Sum-rule bounds on the π polarizability of 2-chloropyrrole

2-Chloropyrrole, C₄H₄ClN, is the planar ring NH–C(Cl)–CH–CH–CH, numbered 1 to 5 in that order, with Cl6 on C2. The ring atoms lie on a circle in the yz plane, with z pointing from its centre to N1 and numbers increasing from +z towards +y, and outside bonds are radial. It has N1–C2 = 1.36, C2–C3 = 1.39, C3–C4 = 1.43, C4–C5 = 1.39, C5–N1 = 1.37, C2–Cl6 = 1.72, N–H = 1.01 and C–H = 1.09 Å. Ĥ is the Coulomb Hamiltonian of 8 π electrons (44 more are frozen) in 6 orbitals: π₁² π₂² π₃² π₄² of Hartree–Fock (RHF) in cc-pVDZ, and the 2 virtual π combinations closest to the STO-3G space. Its rounded integrals define a finite-basis problem, not the continuum one. Energies are in Eh, with totals counted from E(RHF) = −667.742 Eh. The Fock levels are π₁ −0.598 (42% on N1), π₂ −0.484 (80% on Cl6), π₃ −0.358 (35% on C4), π₄ −0.296 (34% on C5), π₅ 0.273 (32% on C2) and π₆ 0.352 (39% on C4). Percentages are uncertified weights of orbitals on atoms and, below, of vectors in excitations i → a of the RHF determinant (only the largest are listed).

ψ is the lowest of 105 ¹A′ states (in Cs). An excited state n, at ω above it, has strength s = |⟨n|Z|ψ⟩|², where Z sums the electrons' coordinates. Bound α_zz = 2Σs/ω, and likewise α_yy, in atomic units, from the sums m_k = Σsωᵏ, which are expectation values in ψ, and a sharp floor under ω. Bounds are rounded outwards. Widths are taken from the printed bounds; other table entries, intermediate steps and diagnostics use unrounded values.

Z takes ψ into 104 excited ¹A′ states, as 51% π₃ → π₅ and 40% π₄ → π₆. The lowest (44% π₃ → π₅) has ω ≥ Δ = 0.313. Both ψ and Δ come from an untimed diagonalization, and are then verified. The sums are m₀ = 3.73043, m₁ = 1.74283, m₂ = 0.835598 and m₃ = 0.416631. Putting every ω at Δ gives Unsöld's α_zz ≤ 2m₀/Δ = 7.4609/0.313 ≈ 23.9. The mean is a₁ = m₁/m₀ = 0.46719, so by convexity α_zz ≥ 7.4609/0.46719 ≈ 15.96. With the variance b₁² = m₂/m₀ − a₁² ≈ 0.00573, the worst case is a 2×2 matrix with elements a₁, b₁ and a* that has one level at Δ. That needs a* = 0.313 + 0.00573/(0.46719 − 0.313) ≈ 0.350, so α_zz ≤ 7.4609/(0.46719 − 0.00573/0.3501) ≈ 16.55. From m₃ the true element is a₂ ≈ 0.7614, and 7.4609/(0.46719 − 0.00573/0.7614) > 16.230 is a lower bound again. In general the sums through m_2k fix k Lanczos steps, and α_zz = 2m₀/(a₁ − b₁²/(a₂ − b₂²/…)). As the derivatives of 1/ω alternate in sign, this is too low when cut off after a_k (Gauss), and too high when closed by the a* that puts a pole at Δ (Radau):
k | a_k | b_k | a* | α_zz ≥ | ≤ | width/middle
1 | 0.4672 | 0.07567 | 0.3501 | 15.96 | 16.55 | 3.6%
2 | 0.7614 | 0.2405 | 0.4536 | 16.230 | 16.285 | 0.34%
3 | 0.9665 | 0.3989 | 0.6233 | 16.2535 | 16.2627 | 0.057%
4 | 1.138 | 0.4962 | 0.7912 | 16.2577 | 16.2598 | 0.013%

The 4 steps take 0.1 ms. At k = 2, Gauss puts the rounded strengths 3.524 at 0.449 and 0.207 at 0.780, and Radau 0.216 at 0.313, 3.429 at 0.466 and 0.085 at 0.903. The uncertified spectrum's main lines are 0.0465 at 0.313 (44% π₃ → π₅), 3.04 at 0.444 (37% π₃ → π₅) and 0.299 at 0.519 (41% π₂ → π₅). Radau's pole at Δ gives 8.5% of its bound, but the real level only 1.8% of α_zz. The upper side has 47% of the unrounded slack. The oscillator strengths sum to 2m₁ = 3.49, against 8 active electrons.

Y takes ψ into 104 excited ¹A′ states, as 61% π₄ → π₅, 27% π₃ → π₆ and 4.5% π₂ → π₆. The lowest (44% π₃ → π₅) has ω ≥ Δ = 0.313. Here m₀ = 3.361, so α_yy ≤ 6.722/0.313 ≈ 21.5, and then:
k | a_k | b_k | a* | α_yy ≥ | ≤ | width/middle
1 | 0.4485 | 0.08226 | 0.3629 | 14.98 | 15.64 | 4.3%
2 | 0.7636 | 0.3480 | 0.6152 | 15.28 | 15.40 | 0.78%
3 | 1.023 | 0.3943 | 0.6940 | 15.345 | 15.366 | 0.14%

By each table's last row, the difference α_zz − α_yy lies in [0.8917, 0.9148], and its sign is settled at k = 1. At a frequency ν < 0.313, 2/ω becomes 1/(ω − ν) + 1/(ω + ν). At k = 4, the ν² coefficient of α_zz lies in [80.03, 80.28], and α_zz(ν) in:
ν | k = 1 | k = 2 | k = 4
0.094 | [16.64, 17.44] | [16.958, 17.048] | [16.9982, 17.0032]
0.19 | [19.1, 21.3] | [19.69, 20.04] | [19.800, 19.836]
0.28 | [24.9, 40.4] | [26.3, 30.2] | [26.77, 27.60]